An exotic atom with one p̄ and two μ⁻ around a charge 4

One p̄ and two μ⁻, with masses rounded to 9 and 1, move in the continuum around a fixed point charge, with Coulomb forces alone: H = Σ (pᵢ²/(2mᵢ) − 4/rᵢ) + Σ 1/rᵢⱼ. The μ⁻ are spin-½ fermions. Bound the lowest energy E.

Final and intermediate bounds are rounded outwards (lower ones down, upper ones up). Gaps come from the printed bounds.

1. No repulsion. The 1s orbitals have exponents 36 and 4 and energies −72 and −8, so E ≥ −72 − 2·8 = −88.

2. Pair projections. By Cauchy–Schwarz, 1/rᵢⱼ is at least 1/⟨rᵢⱼ⟩ times the projector on both being in 1s. For 1s exponents a and b, ⟨r⟩ = 3/(2a) + 3/(2b) − (3a² + 7ab + 3b²)/(2(a + b)³). With lengths in units of 1/4:
p̄μ⁻: ⟨r⟩ = 3/18 + 3/2 − (3·9² + 7·9 + 3·1²)/(2·10³) ≤ 1.513, and 4/1.513 ≥ 2.643
μ⁻μ⁻: ⟨r⟩ = 35/16 ≤ 2.188, and 4/2.188 ≥ 1.828
Leaving 1s costs at least 54 for p̄ and 6 for μ⁻. The projectors commute, so it's enough to list the extra energy by how many of each species stay in 1s:
(1, 2): 2·2.643 + 1.828 = 7.114
(1, 1): 6 + 2.643 = 8.643
(0, 2): 54 + 1.828 = 55.828
In all other cases the excitations alone cost more than the first row. The least is at (1, 2), so E ≥ −88 + 7.114 ≥ −80.89.

3. A trial state. The orbital e^(−ar) has ⟨p²⟩ = a² and ⟨1/r⟩ = a, and repels e^(−br) by ab(a² + 3ab + b²)/(a + b)³. Use e^(−36r) for p̄ and e^(−2.7r) for μ⁻, with opposite spins for the two μ⁻.
p̄: 36²/18 − 4·36 = −72
μ⁻: 2.7²/2 − 4·2.7 ≤ −7.15
p̄μ⁻: ⟨1/r⟩ = 36·2.7·(36² + 3·36·2.7 + 2.7²)/38.7³ ≤ 2.675
μ⁻μ⁻: ⟨1/r⟩ = 5·2.7/8 ≤ 1.688
E ≤ −72 − 2·7.15 + 2·2.675 + 1.688 ≤ −79.26.

Result: −80.89 ≤ E ≤ −79.26. The gap is 18.6% of the trial energy's rise above step 1, 8.74. The trial orbitals correspond to charges of about 4.00 for p̄ and 2.70 for μ⁻.

Second case. One p̄ and two μ⁻, with masses rounded to 9 and 1, move in the continuum around a fixed point charge, with Coulomb forces alone: H = Σ (pᵢ²/(2mᵢ) − 12/rᵢ) + Σ 1/rᵢⱼ.

1. No repulsion. The 1s orbitals have exponents 108 and 12 and energies −648 and −72, so E ≥ −648 − 2·72 = −792.

2. Pair projections. With lengths in units of 1/12:
p̄μ⁻: ⟨r⟩ = 3/18 + 3/2 − (3·9² + 7·9 + 3·1²)/(2·10³) ≤ 1.513, and 12/1.513 ≥ 7.931
μ⁻μ⁻: ⟨r⟩ = 35/16 ≤ 2.188, and 12/2.188 ≥ 5.484
Leaving 1s costs at least 486 for p̄ and 54 for μ⁻.
(1, 2): 2·7.931 + 5.484 = 21.346
(1, 1): 54 + 7.931 = 61.931
(0, 2): 486 + 5.484 = 491.484
In all other cases the excitations alone cost more than the first row. The least is at (1, 2), so E ≥ −792 + 21.346 ≥ −770.66.

3. A trial state. Use e^(−108r) for p̄ and e^(−11r) for μ⁻, with opposite spins for the two μ⁻.
p̄: 108²/18 − 12·108 = −648
μ⁻: 11²/2 − 12·11 = −71.5
p̄μ⁻: ⟨1/r⟩ = 108·11·(108² + 3·108·11 + 11²)/119³ ≤ 10.821
μ⁻μ⁻: ⟨1/r⟩ = 5·11/8 = 6.875
E ≤ −648 − 2·71.5 + 2·10.821 + 6.875 ≤ −762.48.

Result: −770.66 ≤ E ≤ −762.48. The gap is 27.7% of the trial energy's rise above step 1, 29.52. The trial orbitals correspond to charges of about 12.0 for p̄ and 11.0 for μ⁻. Each particle outside 1s adds at least 40.5 in step 2, where (1, 1) is the cheapest of all cases, so their mean number in the ground state is at most 8.18/40.5 ≤ 0.21.

Third case. Two p̄ and one μ⁻, with masses rounded to 9 and 1, move in the continuum around a fixed point charge, with Coulomb forces alone: H = Σ (pᵢ²/(2mᵢ) − 4/rᵢ) + Σ 1/rᵢⱼ. The p̄ are spin-½ fermions.

1. No repulsion. The 1s orbitals have exponents 36 and 4 and energies −72 and −8, so E ≥ −2·72 − 8 = −152.

2. Pair projections. With lengths in units of 1/4:
p̄p̄: ⟨r⟩ = 35/(16·9) ≤ 0.2431, and 4/0.2431 ≥ 16.454
p̄μ⁻: ⟨r⟩ = 3/18 + 3/2 − (3·9² + 7·9 + 3·1²)/(2·10³) ≤ 1.513, and 4/1.513 ≥ 2.643
Leaving 1s costs at least 54 for p̄ and 6 for μ⁻.
(2, 1): 16.454 + 2·2.643 = 21.74
(2, 0): 6 + 16.454 = 22.454
(1, 1): 54 + 2.643 = 56.643
In all other cases the excitations alone cost more than the first row. The least is at (2, 1), so E ≥ −152 + 21.74 = −130.26.

3. A trial state. Use e^(−33r) for p̄ and e^(−2r) for μ⁻, with opposite spins for the two p̄.
p̄: 33²/18 − 4·33 = −71.5
μ⁻: 2²/2 − 4·2 = −6
p̄p̄: ⟨1/r⟩ = 5·33/8 = 20.625
p̄μ⁻: ⟨1/r⟩ = 33·2·(33² + 3·33·2 + 2²)/35³ ≤ 1.988
E ≤ −2·71.5 − 6 + 20.625 + 2·1.988 ≤ −124.39.

Result: −130.26 ≤ E ≤ −124.39. The gap is 21.3% of the trial energy's rise above step 1, 27.61. The trial orbitals correspond to charges of about 3.67 for p̄ and 2.00 for μ⁻.

Fourth case. Two p̄ and one μ⁻, with masses rounded to 9 and 1, move in the continuum around a fixed point charge, with Coulomb forces alone: H = Σ (pᵢ²/(2mᵢ) − 8/rᵢ) + Σ 1/rᵢⱼ. The p̄ are spin-½ fermions.

1. No repulsion. The 1s orbitals have exponents 72 and 8 and energies −288 and −32, so E ≥ −2·288 − 32 = −608.

2. Pair projections. With lengths in units of 1/8:
p̄p̄: ⟨r⟩ = 35/(16·9) ≤ 0.2431, and 8/0.2431 ≥ 32.908
p̄μ⁻: ⟨r⟩ = 3/18 + 3/2 − (3·9² + 7·9 + 3·1²)/(2·10³) ≤ 1.513, and 8/1.513 ≥ 5.287
Leaving 1s costs at least 216 for p̄ and 24 for μ⁻.
(2, 1): 32.908 + 2·5.287 = 43.482
(2, 0): 24 + 32.908 = 56.908
(1, 1): 216 + 5.287 = 221.287
In all other cases the excitations alone cost more than the first row. The least is at (2, 1), so E ≥ −608 + 43.482 ≥ −564.52.

3. A trial state. Use e^(−69r) for p̄ and e^(−6r) for μ⁻, with opposite spins for the two p̄.
p̄: 69²/18 − 8·69 = −287.5
μ⁻: 6²/2 − 8·6 = −30
p̄p̄: ⟨1/r⟩ = 5·69/8 = 43.125
p̄μ⁻: ⟨1/r⟩ = 69·6·(69² + 3·69·6 + 6²)/75³ ≤ 5.927
E ≤ −2·287.5 − 30 + 43.125 + 2·5.927 ≤ −550.02.

Result: −564.52 ≤ E ≤ −550.02. The gap is 25.0% of the trial energy's rise above step 1, 57.98. The trial orbitals correspond to charges of about 7.67 for p̄ and 6.00 for μ⁻.